Two qubits with YY coupling, and two modes with transverse and rotating-wave coupling

With Pauli matrices X, Y, Z and untruncated oscillators a and b, in units of a's quantum,
H = Z₁ + Z₂ − 0.25Y₁Y₂ + a†a + 1.5b†b + 0.4X₁(a + a†) + [(0.6(X₁ + X₂) − 0.6i(Y₁ + Y₂))b† + h.c.].
Bound the ground energy E from below, by sums of squares and by constraints on the ground state's moments.

Bounds are rounded outwards (lower ones down, upper ones up). Gaps and percentages come from the printed numbers, unless stated otherwise.

H is real and commutes with Z₁Z₂(−1)^(a†a + b†b). A Ritz state with up to 8 quanta gives E ≤ −2.16188491, which is S ≈ 0.146 below the uncoupled level at −2.016. Dropping the squares A†A with A = 0.4X₁ + a and 1.5A†A with A = 0.4(X₁ + X₂) − 0.4i(Y₁ + Y₂) + b leaves −1.12 + 0.52(Z₁ + Z₂) − 0.48X₁X₂ − 0.73Y₁Y₂, so E ≥ −2.3300, a gap of 1.2 S.

Any other squares A†A may be dropped too, if what remains acts on the qubits alone. Letting A combine a, a†, b, b† and qubit operators of the same symmetry gives −2.2198, closing 66% of that gap. Further terms in A, the best pair first, with the runners-up in brackets:
Z₁b and Z₁b†: −2.1700, 95% closed (in their place, the pair with Z₁Z₂b would reach about −2.1703 and that with Z₂b −2.1812).
Z₁Z₂a and Z₁Z₂a†: −2.1653, 98% closed (in their place, the pair with Y₁Y₂a would reach about −2.1659 and that with Z₂a −2.1663).
Z₂b and Z₂b†: −2.1638, 99% closed (in their place, the pair with Z₁Z₂b would reach about −2.1638 and that with Y₁Y₂a −2.1646).
Z₂a and Z₂a†: −2.1631, 99% closed (in their place, the pair with X₁X₂a would reach about −2.1632 and that with Y₁Y₂a −2.1632).
iX₁Y₂a and iX₁Y₂a†: −2.16233, 99.7% closed (in their place, the pair with X₁X₂a would reach about −2.16252 and that with Y₁Y₂b −2.16277).

Pruned and rounded, such a certificate is H = R + Σ Qᵢⱼvᵢ†vⱼ, with Q positive semidefinite and given by its lower triangle:
v = (X₁, iY₁, Z₁X₂, iZ₁Y₂, a, a†, b, b†, Z₁b, Z₁b†),
Q = [0.721; −0.463, 0.341; 0.019, 0, 0.462; −0.125, 0.052, −0.5, 0.566; 0.297, −0.075, −0.023, −0.037, 0.981; 0.103, −0.075, 0.023, −0.037, 0, 0.019; 0.132, −0.06, −0.003, −0.031, −0.017, 0.017, 0.076; 0.122, −0.065, 0.003, −0.031, −0.017, 0.017, 0.057, 0.046; −0.475, 0.411, 0.607, −0.621, −0.015, −0.06, −0.037, −0.047, 1.341; 0.13, −0.065, −0.007, −0.021, 0.06, 0.015, 0.047, 0.037, −0.057, 0.037].
Expanding reproduces H's terms with oscillators, for example:
X₁a: 0.297 + 0.103 = 0.4
X₁b: 0.132 + 0.122 + 0.411 − 0.065 = 0.6
iY₁b: 0.475 + 0.13 + 0.06 − 0.065 = 0.6
X₂b: 0.607 − 0.007 = 0.6
iY₂b: 0.621 − 0.021 = 0.6
a†a: 0.981 + 0.019 = 1
b†b: 0.076 + 0.046 + 1.341 + 0.037 = 1.5
iY₁a: 0.075 − 0.075 = 0
Z₁X₂a: −0.023 + 0.023 = 0
iZ₁Y₂a: 0.037 − 0.037 = 0
What remains is R = −2.192, so E ≥ −2.192. This short version closes 82% of the first gap.

Allowing every A that is linear in the oscillators is the same as minimizing ⟨H⟩ over moments of degree 2 with all ⟨A†A⟩ ≥ 0, and gives −2.16204. An eigenstate also has ⟨[H, O]⟩ = 0, which that optimum violates. Of the most violated cases, these four gain most, with shares from unrounded bounds:
[H, iY₂b] = −0.6 − 0.6Z₂ − 0.6iX₁Y₂ − 0.6Y₁Y₂ + 2X₂b − 1.5iY₂b − 1.2(Z₂b² + Z₂b†b) has the mean 0.0077. Imposed alone, it closes 5.5% of what is left.
[H, X₂b] = −0.6 − 0.6Z₂ − 0.6X₁X₂ + 0.6iY₁X₂ − 1.5X₂b + 2iY₂b + 0.5iY₁Z₂b + 1.2(Z₂b² − Z₂b†b) has the mean −0.0075. Imposed alone, it closes 4.4% of what is left.
[H, iZ₁Y₂b] = −0.6Z₁ + 0.6iX₁Y₂ + 0.6(Y₁Y₂ − Z₁Z₂) + 0.5X₁b + 2Z₁X₂b − 1.5iZ₁Y₂b + 0.8(Y₁Y₂ab + Y₁Y₂a†b) − 1.2i(X₁Y₂b² − X₁Y₂b†b) + 1.2(Y₁Y₂b² + Y₁Y₂b†b − Z₁Z₂b² − Z₁Z₂b†b) has the mean −0.0078. Imposed alone, it closes 3.7% of what is left.
[H, Z₁X₂b] = −0.6Z₁ + 0.6(X₁X₂ − Z₁Z₂) − 0.6iY₁X₂ − 1.5Z₁X₂b + 2iZ₁Y₂b − 0.8i(Y₁X₂ab + Y₁X₂a†b) − 1.2(X₁X₂b² − X₁X₂b†b − Z₁Z₂b² + Z₁Z₂b†b) − 1.2i(Y₁X₂b² + Y₁X₂b†b) has the mean 0.0077. Imposed alone, it closes 3.3% of what is left.
A ground state has ⟨O†[H, O]⟩ ≥ 0 as well, since O cannot lower its energy. The cases that limit the fourth moments are
O = a²: ⟨0.8X₁a†²a + 2a†²a²⟩ ≤ 0.
O = ab: ⟨0.6(X₁a†b†a + X₂a†b†a) − 0.6i(Y₁a†b†a + Y₂a†b†a) + 0.4X₁a†b†b + 2.5a†b†ab⟩ ≤ 0.
O = b²: ⟨1.2(X₁b†²b + X₂b†²b) − 1.2i(Y₁b†²b + Y₂b†²b) + 3b†²b²⟩ ≤ 0.

In the table O runs over the products whose commutator fits the degree, and ⟨Oᵢ†[H, Oⱼ]⟩ is a positive matrix.
constraints | moments | lower bound | gap/S | time
degree 2: squares | 65 | −2.16204 | 0.0011 | 20 ms
and [H, O] | 65 | −2.161976 | 6.2e-4 | 20 ms
and O†[H, O] | 65 | −2.161976 | 6.2e-4 | 50 ms
degree 4: squares alone | 291 | −2.16204 | 0.0011 | 0.2 s
and O†[H, O] for O = a², ab, b² | 291 | −2.1618865 | 1.1e-5 | 0.2 s
and [H, O] | 291 | −2.16188573 | 5.6e-6 | 0.3 s
and O†[H, O] | 291 | −2.16188492* | 6.8e-8 | 0.9 s
*Proved, but the solver was too inaccurate to tell whether these constraints give more.
Squares of degree 4 alone gain nothing, as their quartic terms cannot cancel. The solver's residuals are bounded with the ground state's ‖aᵏψ‖ ≤ 0.4ᵏ and ‖bᵏψ‖ ≤ 1.6ᵏ, which follow from taking those powers for O.

With ⟨H⟩ held below the Ritz bound, the sixth row encloses these moments of the equal mixture of ground states:
moment | first row's optimum (uncertified) | proved
⟨Z₁⟩ | −0.504 | [−0.5053, −0.5052]
⟨Z₂⟩ | −0.557 | [−0.5582, −0.5581]
⟨Y₁Y₂⟩ | 0.488 | [0.4868, 0.4869]
⟨X₁a⟩ | −0.200 | [−0.2001, −0.2000]
⟨X₁b⟩ | −0.338 | [−0.3375, −0.3374]
⟨iY₁b⟩ | −0.372 | [−0.3708, −0.3706]
⟨X₂b⟩ | −0.305 | [−0.3066, −0.3064]
⟨iY₂b⟩ | −0.376 | [−0.3733, −0.3732]
⟨a²⟩ | 0.080 | [0.0800, 0.0801]